An electron in an orthorhombic nanocrystal with 12 facets

In nm, the crystal is cut out by x ≤ 4, z ≤ 8, x + y ≤ 7 and y + z ≤ 11, with their images under all sign changes. Bound the lowest eigenvalue λ of the continuum −∇² with hard walls, and the confinement energy 38.1λ/m meV for an effective mass of m = 0.25 electron masses.

Bounds are rounded outwards (lower ones down, upper ones up). Gaps, percentages and energies in meV come from the printed bounds.

facet | copies | corners | area | distance from (0, 0, 0) | copies×area/distance
x = 4 | 2 | (4, −3, −8), (4, 3, −8), (4, 3, 8), (4, −3, 8) | 96 | 4 | 48
z = 8 | 2 | (−4, −3, 8), (4, −3, 8), (4, 3, 8), (−4, 3, 8) | 48 | 8 | 12
x + y = 7 | 4 | (4, 3, −8), (0, 7, −4), (0, 7, 4), (4, 3, 8) | 48√2 | 7√2/2 | 384/7
y + z = 11 | 4 | (−4, 3, 8), (4, 3, 8), (0, 7, 4) | 16√2 | 11√2/2 | 128/11

The volume is 256 + 256 + 448 + 704/3 = 3584/3, and a ball of that volume has a lower level (Faber–Krahn), so λ ≥ 0.2277. A trial state that is constant on scaled copies of the surface gives λ ≤ π²Σ(area/distance)/(3×volume) ≈ π²×126.49/(3×1194.7), at most 0.3484.

The section at height z or −z has the area S = 80 for 0 ≤ z ≤ 4 and 48 + 16z − 2z² for 4 ≤ z ≤ 8. By Faber–Krahn in the plane it costs at least V = (2.4048255…)²π/S, so the lowest level of −f″ + Vf is a lower bound. With each slab's least V, integrate −f″ + Vf = 0.266f downwards from f(8) = 0:

down to z | largest S | V ≥ | −f′/f
7.5 | 55.50 | 0.327 | 2.01
7 | 62.00 | 0.293 | 1.01
6.5 | 67.50 | 0.269 | 0.672
6 | 72.00 | 0.252 | 0.498
5.5 | 75.50 | 0.240 | 0.388
5 | 78.00 | 0.232 | 0.311
4.5 | 79.50 | 0.228 | 0.252
4 | 80.00 | 0.227 | 0.206
3.5 | 80.00 | 0.227 | 0.169
3 | 80.00 | 0.227 | 0.138
2.5 | 80.00 | 0.227 | 0.111
2 | 80.00 | 0.227 | 0.086
1.5 | 80.00 | 0.227 | 0.064
1 | 80.00 | 0.227 | 0.043
0.5 | 80.00 | 0.227 | 0.023
0 | 80.00 | 0.227 | 0.0035

With no node and f still growing at the middle, λ ≥ 0.266. Among states even under x → −x, y → −y and z → −z, Liu's Crouzeix–Raviart bound (10790 faces) puts the first two levels above 0.273 and 0.541. Given the second, Lehmann–Goerisch turns each Ritz upper bound into a lower one, here with polynomials on 61 tetrahedra:

degree | functions | lower | upper | gap/upper | time
2 | 82 | 0.2857 | 0.2940 | 2.8% | 20 ms
3 | 274 | 0.28984 | 0.29022 | 0.13% | 40 ms
4 | 648 | 0.290019 | 0.290083 | 0.022% | 90 ms
6 | 2186 | 0.2900523 | 0.2900609 | 0.0030% | 0.5 s

With 0.2900523 ≤ λ ≤ 0.2900609, the energy is 44.2039 to 44.2053 meV, of which Faber–Krahn proves 79% and the slices 92%. The lowest level that is odd under x → −x lies in [0.78252, 0.78336], by the same method, so it is 75.05 to 75.19 meV higher. The lowest level that is odd under y → −y lies in [0.56363, 0.56388], by the same method, so it is 41.691 to 41.732 meV higher. The lowest level that is odd under z → −z lies in [0.41134, 0.41147], by the same method, so it is 18.482 to 18.505 meV higher.